Stretching zero-point energy of FGaCl

Consider the 2 bonds of FGaCl, leaving out all other motion: 1 is Ga–F (1.772 Å, a = 1.88 Å⁻¹); 2 is Ga–Cl (2.184 Å, a = 1.62 Å⁻¹). With Δrᵢ a bond's extension and aᵢ its Morse parameter, let xᵢ = aᵢΔrᵢ ∈ ℝ, pᵢ = −i∂/∂xᵢ and yᵢ = 1 − exp(−xᵢ). Wilson's kinetic matrix and B3LYP/def2-TZVPP force constants, rounded and without couplings under 0.4%, give symmetric matrices g and f. In cm⁻¹, H = p·gp + y·fy, with

p·gp = 4p₁² + 1.91p₂² − 0.71p₁p₂,
y·fy = 25500y₁² + 18500y₂² + 1400y₁y₂.

Bound its lowest eigenvalue E. All claims are about this model, not about experiment.

Bounds, including any figure marked "at least" or "at most", are rounded outwards (lower ones down, upper ones up); within lower bounds, ε and d·η/2 are rounded up, and the bonds' energies down, while the full N is shrunk slightly. The percentages below come from the printed numbers.

Uncoupled, each bond would be a Morse oscillator with energy √(gᵢᵢfᵢᵢ) − gᵢᵢ/4, in all 318.374 + 187.499 = 505.873. Since |2gᵢⱼpᵢpⱼ| ≤ ε(gᵢᵢpᵢ² + gⱼⱼpⱼ²) for ε = |gᵢⱼ|/√(gᵢᵢgⱼⱼ), and likewise for f, paying for the cross terms leaves the shares (0.871, 0.871) of the gᵢᵢ and (0.967, 0.967) of the fᵢᵢ. So E ≥ 292.23 + 172.09 = 464.32, and with one quantum in bond 2 the next level is at least 806.02.

Completing a square with any vector field F(x) gives p·gp ≥ div F − F·g⁻¹F. Take F = N(y − η) for a matrix N with diagonal d, so that div F = Σdᵢ(1 − yᵢ), and put η = f⁻¹d/2. What remains is a quadratic form, and

E ≥ tr N − d·η/2 whenever f − Nᵀg⁻¹N ⪰ 0.

For N = diag(306.5, 175.5) that matrix has the pivots 1620, 11.5, and E ≥ 482 − 1.30. The choice N = √(gf) makes the matrix vanish. Its trace is half the sum of the harmonic frequencies 372.3, 639.3, which before their rounding is at least 505.8173. It has d = (318.81, 187.01) and η = (0.00612, 0.00482), whose unrounded values give d·η/2 ≤ 1.4264. A rounded version that passes the test exactly is N = [318.8, −7.45; −15.25, 187.01], which gives 504.383.

From above, take the product of exp(−bᵢ(1 − mᵢ)xᵢ + bᵢyᵢ), with b = (79.84, 98.42) and means ⟨y⟩ = m = (0.00613, 0.00485). Its energy is 252.24 (kinetic) + 252.24 (variances) + 1.43 (m·fm). Ritz's method multiplies it by polynomials in y. Each distance below is to the best opposite bound, 504.393919 or 504.393925, relative to the anharmonic correction 1.4264.

method | bound | distance | time
N diagonal | ≥ 480.70 | 1660% | 20 ms
N full (4 entries) | ≥ 504.3909 | 0.21% | 2 ms
degree 0 (1 function) | ≤ 506.0 | 113% | 10 ms
degree 2 (6 functions) | ≤ 504.405 | 0.78% | 10 ms
degree 4 (15 functions) | ≤ 504.39403 | 0.0078% | 10 ms
degree 6 (28 functions) | ≤ 504.393925 | 0.00042% | 10 ms

Temple's inequality, with the variance 0.001670 at degree 6 and the next level's bound 806.02, gives E ≥ 504.393919. That beats the full N. So 504.393919 ≤ E ≤ 504.393925 for FGaCl, and the uncoupled value is too high by at least 1.4.

Relative to the diagonal, bonds 1 and 2 are coupled by −0.128 in g and 0.032 in f, and their y's have correlation −0.078 in the Ritz state. Ignoring it costs at most 24 from below (N diagonal) and at most 1.7 from above (a product).

Gaps and ratios use the printed bounds unless stated. Intermediate decimals and uncertified values are each rounded from full precision. The final lower bound is from Temple's inequality. The rounded N that is printed proves less.